⁹⁶Ag in the p1/2–g9/2 shell model with a contact force

⁹⁶Ag is modelled as nine protons and eleven neutrons outside an inert ⁷⁶Sr core, in the finite basis of the orbits 1p1/2 and 0g9/2 at ε = 0 and 0.9 MeV. They interact only through the contact force −C b³ δ(r₁ − r₂), for oscillator orbitals of length b, with C = 80 MeV for pairs of isospin 0 and 50 MeV for isospin 1. Bound the ground-state energy E, the lowest of 208 levels.

Bounds are rounded outwards (lower ones down, upper ones up). Gaps come from the printed numbers.

Diagonal elements of the interaction V, in MeV:
p1/2–p1/2, J = 0, 1: −0.90, −1.44
p1/2–g9/2, J = 4, 5: −1.02, −0.56 (T = 0) and 0, −0.29 (T = 1)
g9/2–g9/2, J = 0…9: −2.39, −1.97, −0.58, −0.86, −0.30, −0.70, −0.18, −0.76, −0.10, −1.39
Between J = 0 pairs in p1/2, g9/2, V ≈ [−0.90, −0.71; −0.71, −2.39].

Average over all determinants of protons (p1/2)² (g9/2)⁷, neutrons (p1/2)² (g9/2)⁹. Pair counts times means of the unrounded V, isospin 0 then 1, are 3·(−1.441) + 3·(−0.900) for p1/2–p1/2, 16·(−0.764) + 48·(−0.159) for p1/2–g9/2 and 34.65·(−1.044) + 85.35·(−0.266) for g9/2–g9/2. With Σε = 14.4, this centroid gives E ≤ −71.35.

H is the sum over 190 pairs of V + (ε₁ + ε₂)/19, whose lowest eigenvalues, with their (J, T), are at least −2.597 (0⁺, 1), −2.293 (1⁺, 0), −1.295 (9⁺, 0), −1.026 (1⁺, 0), −0.972 (4⁻, 0), −0.762 (3⁺, 0), −0.670 (7⁺, 0), −0.602 (0⁺, 1), −0.602 (5⁺, 0) and −0.509 (5⁻, 0). So E ≥ 190·(−2.597) ≥ −493.43. By Yang's bound one pair state holds at most 20·6/(2·24) = 5/2 pairs, so filling the multiplets gives E ≥ (15/2)·(−2.597) + (15/2)·(−2.293) + (95/2)·(−1.295) + (15/2)·(−1.026) + (45/2)·(−0.972) + (35/2)·(−0.762) + (75/2)·(−0.670) + (15/2)·(−0.602) + (55/2)·(−0.602) + (15/2)·(−0.509) ≥ −191.10.

Minimizing ⟨H⟩ over two-body density matrices that obey necessary conditions gives a lower bound. Coupled to good angular momentum, the matrix has 18 entries, with ⟨T²⟩ ≥ 2. D, Q and G require ⟨O†O⟩ ≥ 0 for O = aa, a†a† and a†a, and T1 and T2 require ⟨O†O + OO†⟩ ≥ 0 for a†a†a† and a†a†a, in blocks labelled by the rank, parity and isospin of O. Where a row's optimum clearly violates a block not yet imposed, one is named. The last row gives up isospin averaging, to fix exactly Z = 9 valence protons.
conditions | blocks, largest size | E ≥ | gap | violated eigenvalue | time
D | 14, 2 | −493.35 | 14109% | G(1⁺, 0): −15 | 20 ms
DQ | 28, 2 | −84.52 | 343% | G(1⁺, 0): −0.35 | 30 ms
DG | 38, 2 | −79.19 | 164% | Q(1⁺, 0): −0.22 | 40 ms
DQG | 52, 2 | −77.57 | 109% | T2(3/2⁻, 1/2): −0.078 | 50 ms
+T1 | 93, 5 | −77.57 | 109% | T2(3/2⁻, 1/2): −0.078 | 0.1 s
+T2 | 140, 16 | −76.93 | 88% | – | 0.1 s
+sharp Z | 156, 32 | −75.84 | 51% | – | 0.4 s
From above, Hartree–Fock (0.2 s) gives −73.08 and diagonalization in the better parity sector (116 states, 0.1 s) gives −74.32. So −75.84 ≤ E ≤ −74.32 MeV, with the lower bound from the +sharp Z row, whose own certificate isn't printed. Gaps to that upper bound are shares of 2.97 MeV, the trial state's gain below the centroid.

In the trial state, the DQG certificate's squares make up its gap of 3.25 MeV (G 72%, Q 28%). Of its 24 G blocks, these matter most. Listed, from unrounded values, are the lowest eigenvalue at the DQ optimum, the MeV lost if the block is dropped, its squares' value in the trial state, and the main transitions in its leading square.
block | eigenvalue | loss | value | transitions
(1⁺, 0) | −0.35 | 0.69 | 0.26 | 78% g9/2→g9/2, 22% p1/2→p1/2
(5⁻, 0) | −0.30 | 0.53 | 0.32 | 54% g9/2→p1/2, 46% p1/2→g9/2
(9⁺, 0) | −0.35 | 0.23 | 1.07 | 100% g9/2→g9/2
(5⁺, 0) | −0.35 | 0.11 | 0.62 | 100% g9/2→g9/2
(3⁺, 0) | −0.35 | 0.11 | 0.04 | 100% g9/2→g9/2

The orbits' occupations (uncertified), and the number of pairs in the fullest J = 0 isotriplet, with I the total spin:
optimum | p1/2 | g9/2 | pairs | ⟨I²⟩
DQ | 3.46 | 16.54 | 7.99 | −172.1
DQG | 3.43 | 16.57 | 3.80 | 0.0
+T1 | 3.43 | 16.57 | 3.80 | 0.0
+T2 | 3.45 | 16.55 | 3.73 | 1.3
Hartree–Fock | 4.00 | 16.00 | 3.00 | 81.0
diagonalization | 3.46 | 16.54 | 2.76 | 2.0

The lowest level of each of these spins, with the same H, has these two lower bounds and upper bound:
I | DQG | +T2, proton number fixed exactly | E ≤
0 | −77.57 | −75.62 | −73.80
1 | −77.56 | −75.77 | −74.32
2 | −77.54 | −75.83 | −73.98
3 | −77.51 | −75.84 | −73.64
4 | −77.48 | −75.81 | −74.08
5 | −77.43 | −75.74 | −73.80
6 | −77.34 | −75.63 | −74.05
These figures can't order I = 0, 2, 3, 4, 5 or 6 against I = 1.